Ising network of six spins with a mode that stretches three bonds

With Pauli matrices X, Y, Z, and no cut-off on the quanta, whose energy is the unit,
H = h + a†a + gV(a + a†), g = 0.6,
h = X₁ + X₂ + X₃ + X₄ + X₅ + X₆ + 0.25(Z₁Z₂ + Z₂Z₃ + Z₂Z₅ + Z₃Z₄ + Z₃Z₆ + Z₄Z₅ + Z₄Z₆),
V = Z₁Z₂ + Z₃Z₆ + Z₄Z₅.
Enclose the lowest energy E.

Bounds are rounded outwards (lower ones down, upper ones up). Gaps come from the printed numbers.

h has the lowest level −6.105. With |A|² = A†A, dropping |a + gV|² leaves h − 0.36V² ≥ −7.469, where
V² = 3 + 2(Z₁Z₂Z₃Z₆ + Z₁Z₂Z₄Z₅ + Z₃Z₄Z₅Z₆).
The bound ignores the commutators
C = [h, V] = −2i(Y₁Z₂ + Z₁Y₂ + Y₃Z₆ + Z₃Y₆ + Y₄Z₅ + Z₄Y₅),
D = [V, C] = −4(X₁ + X₂ + X₃ + X₄ + X₅ + X₆),
C†C = 24 + 8(X₁X₂ + X₃X₆ + X₄X₅) + 8(Y₁Z₂Y₃Z₆ + Y₁Z₂Z₃Y₆ + Z₁Y₂Y₃Z₆ + Z₁Y₂Z₃Y₆ + Y₁Z₂Y₄Z₅ + Y₁Z₂Z₄Y₅ + Z₁Y₂Y₄Z₅ + Z₁Y₂Z₄Y₅ + Y₃Y₄Z₅Z₆ + Y₃Z₄Y₅Z₆ + Z₃Y₄Z₅Y₆ + Z₃Z₄Y₅Y₆).

Eigenstates have ⟨[H, Va]⟩ = ⟨(C − V)a − gV²⟩ = 0. Adding cg times this and its adjoint turns the square into |a + g(1 − c)V − gcC|², and leaves h − g²[(1 + c²)V² − c(1 − c)D + c²C†C]. Its lowest level, a lower bound on E for any c, is at least −7.128 at c = 0.05, −6.897 at 0.1, −6.787 at 0.15, −6.834 at 0.2 and −7.180 at 0.25 (near the best of eleven values tried, 30 ms in all). For c = 0.15 the operator is
h − 0.3681V² + 0.0459D − 0.0081C†C = −1.2987 + 0.8164(X₁ + X₂ + X₃ + X₄ + X₅ + X₆) − 0.0648(X₁X₂ + X₃X₆ + X₄X₅) + 0.25(Z₁Z₂ + Z₂Z₃ + Z₂Z₅ + Z₃Z₄ + Z₃Z₆ + Z₄Z₅ + Z₄Z₆) − 0.0648(Y₁Z₂Y₃Z₆ + Y₁Z₂Z₃Y₆ + Z₁Y₂Y₃Z₆ + Z₁Y₂Z₃Y₆ + Y₁Z₂Y₄Z₅ + Y₁Z₂Z₄Y₅ + Z₁Y₂Y₄Z₅ + Z₁Y₂Z₄Y₅ + Y₃Y₄Z₅Z₆ + Y₃Z₄Y₅Z₆ + Z₃Y₄Z₅Y₆ + Z₃Z₄Y₅Y₆) − 0.7362(Z₁Z₂Z₃Z₆ + Z₁Z₂Z₄Z₅ + Z₃Z₄Z₅Z₆).

The adiabatic bound works with the coordinate q = (a + a†)/2 instead. The zero-point energy of an oscillator of frequency κ gives a†a ≥ (1 − κ²)q² − (1 − κ)/2, and what is left can be minimized at each q. The lowest level of h + 1.2qV is concave in q, so it lies above its chords, and its slope is at most 3.6 in size. At q = −2.4, −2, …, 2.4 it is at least −10.08, −8.955, −7.939, −7.083, −6.449, −6.108, −6.106, −6.443, −7.07, −7.918, −8.926, −10.044, −11.24. With κ = 0.2 the worst piece is −4.894 − 2.52q + 0.96q² − 0.4, at q ≈ 1.313, so E ≥ −6.948. A finer and wider grid gives −6.936 at κ = 0.15, and a coherent state at q = 1.1 gives E ≤ −6.478.

Ritz gives −6.363 with 1 quantum, −6.481 with 2, −6.594 with 4 and −6.62979 with 8. From below, E ≥ x if every 64×64 pivot Fₙ = h + n − x − (n + 1)g²VFₙ₊₁⁻¹V is positive, where a completed square shows Fₙ ≥ n/2 for large n. With that and Ritz at 26 quanta, E is in [−6.6302894, −6.6302893] (0.1 s). Relative to the shift from h's level (≈ 0.525) the gaps are 160% (square), 30% (commutator) and 58% (adiabatic).

uncertified means | h | V² | D | C†C
lowest level at c = 0 | −5.81 | 4.60 | 22.01 | 31.37
at c = 0.15 | −5.63 | 4.94 | 20.64 | 35.34
Ritz state, with ⟨a†a⟩ ≈ 1.0 | −5.33 | 4.98 | 19.26 | 46.83

As g varies, with the lower bounds on the left:
g | square | commutator (c) | adiabatic (κ) | E | coherent state
0.15 | −6.176 | −6.134 (0.15) | −6.179 (0.92) | [−6.123, −6.122] | −6.108
0.3 | −6.397 | −6.224 (0.15) | −6.296 (0.75) | [−6.178, −6.177] | −6.121
0.45 | −6.804 | −6.405 (0.15) | −6.495 (0.5) | [−6.301, −6.300] | −6.168
0.6 | −7.469 | −6.787 (0.15) | −6.936 (0.15) | [−6.631, −6.630] | −6.478
0.9 | −10.055 | −9.492 (0.1) | −9.846 (0.05) | [−9.388, −9.387] | −9.353
1.2 | −14.928 | −14.674 (0.05) | −15.123 (0) | [−14.632, −14.631] | −14.620